⁸Be in the p3/2–p1/2 shell model with a quadrupole force, spin 2

⁸Be is modelled as two protons and two neutrons outside an inert ⁴He core, in the finite basis of the orbits 0p3/2 and 0p1/2 at ε = 0 and 3 MeV. They interact only through the force −1.5 MeV·(r₁r₂/b²)² P₂(cos θ₁₂) between distinct nucleons, for oscillator orbitals of length b. Bound E, the lowest of the 17 levels with spin I = 2.

After allowing for any numerical error, bounds are rounded outwards (lower ones down, upper ones up). Gaps come from the printed numbers, and each set of other percentages is rounded to sum to 100%, counting any unlisted rest.

Diagonal elements of the interaction V, in MeV:
p3/2–p3/2, J = 0…3: −1.88, −0.38, 1.13, −0.38
p3/2–p1/2, J = 1, 2: −1.88, −0.38 (T = 0) and 1.88, 0.38 (T = 1)
p1/2–p1/2, J = 0, 1: 0, 0
Between J = 0 pairs in p3/2, p1/2, V ≈ [−1.88, −2.65; −2.65, 0].

Average over all determinants of protons (p3/2)², neutrons (p3/2)². Pair counts times means of the unrounded V, isospin 0 then 1, are 2.5·(−0.375) + 3.5·0.625 for p3/2–p3/2. With Σε = 0, this centroid, taken without regard to spin, is 1.25.

H is the sum over 6 pairs of V + (ε₁ + ε₂)/3, whose lowest eigenvalues, with their (J, T), are at least −3.222 (0, 1), −3.137 (1, 0), −0.376 (3, 0) and 0.181 (2, 1). So E ≥ 6·(−3.222) ≥ −19.34. By Yang's bound one pair state holds at most 4·10/(2·12) = 5/3 pairs, so filling the multiplets gives E ≥ 5·(−3.222) + 1·(−3.137) ≥ −19.25.

Minimizing ⟨H⟩ over two-body density matrices that obey necessary conditions gives a lower bound. Coupled to good angular momentum, the matrix has 15 entries, with ⟨I²⟩ = 6 (which fixes the spin only on average). D, Q and G require ⟨O†O⟩ ≥ 0 for O = aa, a†a† and a†a, and T1 and T2 require ⟨O†O + OO†⟩ ≥ 0 for a†a†a† and a†a†a, in blocks labelled by the rank and isospin of O. Where a row's optimum clearly violates a block not yet imposed, one is named.
conditions | blocks, largest size | E ≥ | gap | violated eigenvalue | time
D | 6, 3 | −13.54 | 79% | G(0, 1): −0.69 | 20 ms
DQ | 12, 3 | −13.54 | 79% | G(0, 1): −0.69 | 10 ms
DG | 14, 4 | −8.06 | 13% | T2(1/2, 3/2): −0.080 | 20 ms
DQG | 20, 4 | −8.06 | 13% | T2(1/2, 3/2): −0.080 | 30 ms
+T1 | 27, 5 | −7.79 | 9.7% | T2(1/2, 1/2): −0.076 | 30 ms
+T2 | 36, 17 | −7.30 | 3.8% | – | 60 ms
From above, diagonalization (29 states, 10 ms) gives −6.99. So −7.30 ≤ E ≤ −6.99 MeV, with the lower bound from the +T2 row, whose own certificate isn't printed. Gaps to that upper bound are shares of 8.24 MeV, the trial state's gain below the centroid.

In the trial state, the DQG certificate's squares make up its gap of 1.07 MeV (G 95%, D 5%). Of its 8 G blocks, these matter most. Listed, from unrounded values, are the lowest eigenvalue at the DQ optimum, the MeV lost if the block is dropped, its squares' value in the trial state, and the main transitions in its leading square.
block | eigenvalue | loss | value | transitions
(0, 1) | −0.69 | 2.4 | 0.01 | 71% p3/2→p3/2, 29% p1/2→p1/2
(1, 0) | −0.24 | 0.88 | 0.71 | 51% p1/2→p3/2, 35% p1/2→p1/2, 12% p3/2→p1/2
(1, 1) | −0.04 | 0.45 | 0.21 | 48% p3/2→p3/2, 37% p1/2→p3/2, 10% p3/2→p1/2
(2, 0) | 0.17 | 0.011 | 0.09 | 72% p1/2→p3/2, 28% p3/2→p1/2

The orbits' occupations (uncertified), and the number of pairs in the fullest J = 0 isotriplet:
optimum | p3/2 | p1/2 | pairs
DQ | 3.14 | 0.86 | <0.001
DQG | 3.40 | 0.60 | 1.75
+T1 | 3.35 | 0.65 | 1.58
+T2 | 3.35 | 0.65 | 1.26
diagonalization | 3.22 | 0.78 | 1.20

With ⟨H⟩ ≤ −6.99 added, the last rung proves that the lowest state has, on average, 3.03 to 3.64 nucleons in p3/2 and 0.36 to 0.97 in p1/2. So p3/2 holds at least 0.36 fewer than the 4 of simple filling.